Weighted clusters for the spin-1/2 ring-exchange model on the rhombohedral lattice, J = (1, 0.3), K = 0.5

Spins 1/2 sit on the infinite rhombohedral lattice (triangular layers in ABC stacking). Its 3D cell has one site (A), and A(1,−1,0) is A shifted by (1,−1,0) cells. Each cell's six bonds form two symmetry classes:
class 1, J₁ = 1: A–A(1,−1,0), A–A(1,0,1), A–A(0,1,1) (in a layer, making sheets)
class 2, J₂ = 0.3: A–A(1,0,0), A–A(0,1,0), A–A(0,0,1) (between layers, making a connected net)
H = Σ J Sᵢ·Sⱼ + K Σ R counts each bond once, with K = 0.5 and ħ = 1. Each cell has a term R on the rings A–A(0,0,1)–A(1,−1,1)–A(1,−1,0), A–A(0,1,0)–A(1,1,1)–A(1,0,1) and A–A(0,1,1)–A(1,1,1)–A(1,0,0). It is the cyclic permutation of the four spins plus its inverse. Bound the ground-state energy per site, e.

Bounds are rounded outwards (lower ones down, upper ones up), and a tiny safety margin can shift even round values. Unless stated otherwise, gaps and percentages come from the printed numbers.

Let c₁, c₂ be the means of ⟨S·S⟩ over each class and r that of ⟨R⟩ over the rings. Then e = 3c₁ + 0.9 c₂ + 1.5 r. One bond has S·S = −3/4, 1/4 at total spin 0, 1, with levels −0.75, 0.25 in class 1; −0.225, 0.075 in class 2. R lies between −2 and 2. Term by term, e ≥ −3 × 0.75 − 3 × 0.225 − 3 × 1 = −5.9250.

Any state bounds e from above. These repeat a unit along the given cell vectors, perhaps with commuting or disjoint gates on top, so that interval arithmetic can evaluate them on the infinite lattice.
optimized unit | repeated by | e ≤
four unentangled spins | (1,0,2) (1,0,0) (1,−2,0) | −0.675 + 10⁻⁶
one 12-site cluster | (2,−1,1) (1,2,1) (1,−1,−2) | −0.7764
one 12-site cluster joined by three 4-site gates | (2,−1,1) (1,2,1) (1,−1,−2) | −0.8435

For Anderson's cluster bound, spread one cell's total couplings, 3 for c₁, 0.9 for c₂ and 1.5 for r, over the matching terms in a cluster, to make an operator W. Averaged over its symmetry copies, ⟨W⟩ = e in the ground state, so e ≥ λ for its lowest eigenvalue λ. The weights can be tuned, and other terms added with weights that cancel over equivalent places, since neither changes that average. These are six of 50 clusters tried with tuned weights, each the best trade-off of bound and simplicity in its size range, except V, picked as a weaker contrast:
I, a tetrahedron with two of its 24 neighbours: A, A(1,0,0), A(0,1,0), A(0,0,−1), A(−1,0,−1), A(−1,1,−1)
II, A with seven of its twelve neighbours: A, A(−1,1,0), A(−1,0,−1), A(0,1,1), A(−1,0,0), A(0,1,0), A(0,0,1), A(0,0,−1)
III, a triangle with eight of its 22 neighbours: A, A(1,0,0), A(0,0,−1), A(0,1,0), A(1,−1,−1), A(1,−1,0), A(0,−1,−1), A(1,0,1), A(−1,0,−1), A(−1,1,0), A(0,1,1)
IV, a tetrahedron with nine of its 24 neighbours: A, A(1,0,0), A(0,1,0), A(0,0,−1), A(1,1,1), A(1,−1,−1), A(−1,1,−1), A(1,−1,0), A(−1,1,0), A(1,0,1), A(−1,0,−1), A(0,1,1), A(0,−1,−1)
V, A with its twelve neighbours: A, A(1,−1,0), A(−1,1,0), A(1,0,1), A(−1,0,−1), A(0,1,1), A(0,−1,−1), A(1,0,0), A(−1,0,0), A(0,1,0), A(0,−1,0), A(0,0,1), A(0,0,−1)
VI, a class-2 bond with twelve of its 18 neighbours and two further sites: A, A(1,0,0), A(0,1,0), A(0,0,−1), A(1,−1,0), A(1,0,1), A(−1,1,−1), A(2,−1,1), A(0,1,1), A(0,−1,−1), A(1,1,1), A(1,−1,−1), A(−1,1,0), A(−1,0,−1), A(2,−1,0), A(2,0,1)

The table has certified lower bounds on e, with the number of free weights in brackets. The gap is from a row's best bound to the best trial state's energy, relative to 1.2185, that state's depth below the infinite-temperature energy 0.375.
cluster | sites | bonds by class | equal weights | tuned weights | added pair terms | added four-site terms | gap | seconds
I | 6 | 6+5 | −3.7707 | −3.5851 (9) | −3.5851 (10) | −3.3281 (23) | 204% | 0.1
II | 8 | 7+10 | −3.4745 | −2.8489 (7) | −2.8386 (9) | −2.6040 (37) | 144% | 0.3
III | 11 | 17+11 | −2.9760 | −2.3153 (16) | −2.3055 (26) | not run | 120% | 0.8
IV | 13 | 21+15 | −2.4473 | −2.0740 (7) | −2.0557 (11) | not run | 99% | 2
V | 13 | 18+18 | −2.3504 | −2.1011 (3) | none free | −2.0540 (18) | 99% | 2
VI | 16 | 28+19 | −2.4310 | −1.9864 (15) | −1.9664 (29) | not run | 92% | 39
On VI, tuned weights close 28% of the gap from −2.4310 and added pair terms 1.3%.

Number the sites of VI from 1 to 16. Each row's terms share its weight evenly.
for | terms | equal weight | mean in a ground state of that W | tuned weight
c₁ | 1–5, 1–6, 2–3, 2–4 | 3/7 | −0.092 | 1.171
c₁ | 1–9, 1–10, 2–11, 2–12 | 3/7 | −0.045 | 0.681
c₁ | 1–13, 1–14, 2–15, 2–16 | 3/7 | −0.164 | 0.945
c₁ | 3–4, 5–6 | 3/14 | −0.106 | 0.347
c₁ | 3–7, 4–7, 5–8, 6–8 | 3/7 | −0.305 | −0.277
c₁ | 3–11, 4–12, 5–10, 6–9 | 3/7 | −0.141 | −0.228
c₁ | 9–13, 10–14, 11–16, 12–15 | 3/7 | −0.103 | 0.35
c₁ | 13–14, 15–16 | 3/14 | −0.390 | 0.011
c₂ | 1–2 | 9/190 | 0.050 | 0.328
c₂ | 1–3, 1–4, 2–5, 2–6 | 18/95 | −0.250 | 1.022
c₂ | 3–9, 4–10, 5–12, 6–11 | 18/95 | 0.071 | −0.042
c₂ | 3–13, 4–14, 5–15, 6–16 | 18/95 | −0.213 | 0.297
c₂ | 7–13, 7–14, 8–15, 8–16 | 18/95 | −0.177 | −0.33
c₂ | 9–11, 10–12 | 9/95 | −0.650 | −0.375
r | 1–9–11–2, 10–1–2–12 | 0.25 | −0.976 | 0.382
r | 1–3–11–6, 3–9–6–2, 4–1–5–12, 10–4–2–5 | 0.5 | −0.590 | 0.564
r | 2–6–8–15, 5–2–16–8, 7–13–1–4, 14–7–3–1 | 0.5 | −1.665 | 0.449
r | 5–6–16–15, 14–13–3–4 | 0.25 | −1.688 | 0.105
Equal weights let r be −1.688 on 5–6–16–15 but −0.590 on the equivalent 1–3–11–6. Tuning gives these two terms the weights 0.053 and 0.14, and both means become −1.008 in a mixture of the tuned W's lowest states. For total Sᶻ = 0, 1, 2, 3, 4, W's lowest levels are −1.9864, −1.9863, −1.9860, −1.9003, −1.7848, and no other sector goes below the least of them. With these rounded weights, interval Cholesky factorization proves W ≥ −1.9864, so e ≥ −1.9864.

That optimum still tells apart operators that the lattice makes equivalent. Added terms equalize the sets (a), (b) and (c) in turn, each the best of up to four tried, using nine of the 14 further free weights.
set | added terms | mean just before its turn | weight
(a) | S·S on 1–7, 2–8 | 0.011 | 0.179
(a) | S·S on 1–11, 1–12, 2–9, 2–10 | −0.002 | 0.157
(a) | S·S on 3–6, 4–5 | −0.056 | −0.172
(a) | S·S on 3–14, 4–13, 5–16, 6–15 | −0.042 | −0.164
(b) | S·S on 1–15, 1–16, 2–13, 2–14 | 0.068 | 0.187
(b) | S·S on 3–5, 4–6 | 0.046 | −0.014
(b) | S·S on 3–10, 4–9, 5–11, 6–12 | 0.063 | 0.008
(b) | S·S on 7–9, 7–10, 8–11, 8–12 | 0.025 | −0.102
(b) | S·S on 9–16, 10–15, 11–13, 12–14 | 0.023 | −0.079
(c) | S·S on 3–15, 4–16, 5–13, 6–14 | 0.014 | 0.098
(c) | S·S on 7–11, 7–12, 8–9, 8–10 | −0.019 | −0.097
(c) | S·S on 9–10, 11–12 | 0.009 | −0.001
The 18 earlier weights are now 1.211, 0.828, 0.98, 0.205, −0.271, −0.228, 0.35, −0.075, 0.515, 0.938, −0.144, 0.137, −0.262, −0.284, 0.364, 0.575, 0.419, 0.142. With this rounding, W ≥ −1.9681, so e ≥ −1.9681, a gain of 0.0183. With unrounded weights, the three steps bring 64.9%, 26.5% and 8.6% of the gain. The table's −1.9664 comes from a separate certificate, with all 29 free weights tuned to seven decimals.

The best lower bound is the table's entry for VI with added pair terms, whose certificate isn't printed. So −1.9664 ≤ e ≤ −0.8435, which is 0.1685 to 1.2914 below the unentangled state's −0.675. Diagonalizing 15 sites with periods (2,−1,2) (1,2,1) (1,−1,−2) gives an uncertified −1.3328.
uncertified mean | optimum of cluster VI | best trial state | difference × coefficient in e
c₁ | −0.1220 | −0.1515 | −0.0885
c₂ | −0.1215 | −0.0217 | 0.0898
r | −0.9940 | −0.2463 | 1.1216
The last column adds up to 1.1229, which is cluster VI's gap.

Retuning cluster IV, without added terms, at other values of K gives these bounds, beside its uncertified means:
K | e ≥ | c₁ | c₂ | r
−0.1 | −0.9006 | −0.17 | −0.12 | 1.00
0.1 | −0.8635 | −0.17 | −0.11 | −0.88
0.3 | −1.4455 | −0.14 | −0.12 | −1.02
0.7 | −2.7183 | −0.11 | −0.12 | −1.08
0.9 | −3.3704 | −0.11 | −0.11 | −1.09
1.3 | −4.6875 | −0.10 | −0.11 | −1.10
Used as a trial state at another K, the original ground state has energy e + (3r)(K − 0.5), which can't be below that row's bound. Since e ≤ −0.8435, K = 1.3 gives r ≥ (−4.6875 + 0.8435)/2.4 ≥ −1.602 and K = 0.1 gives r ≤ (−0.8635 + 0.8435)/(−1.2) ≤ 0.017.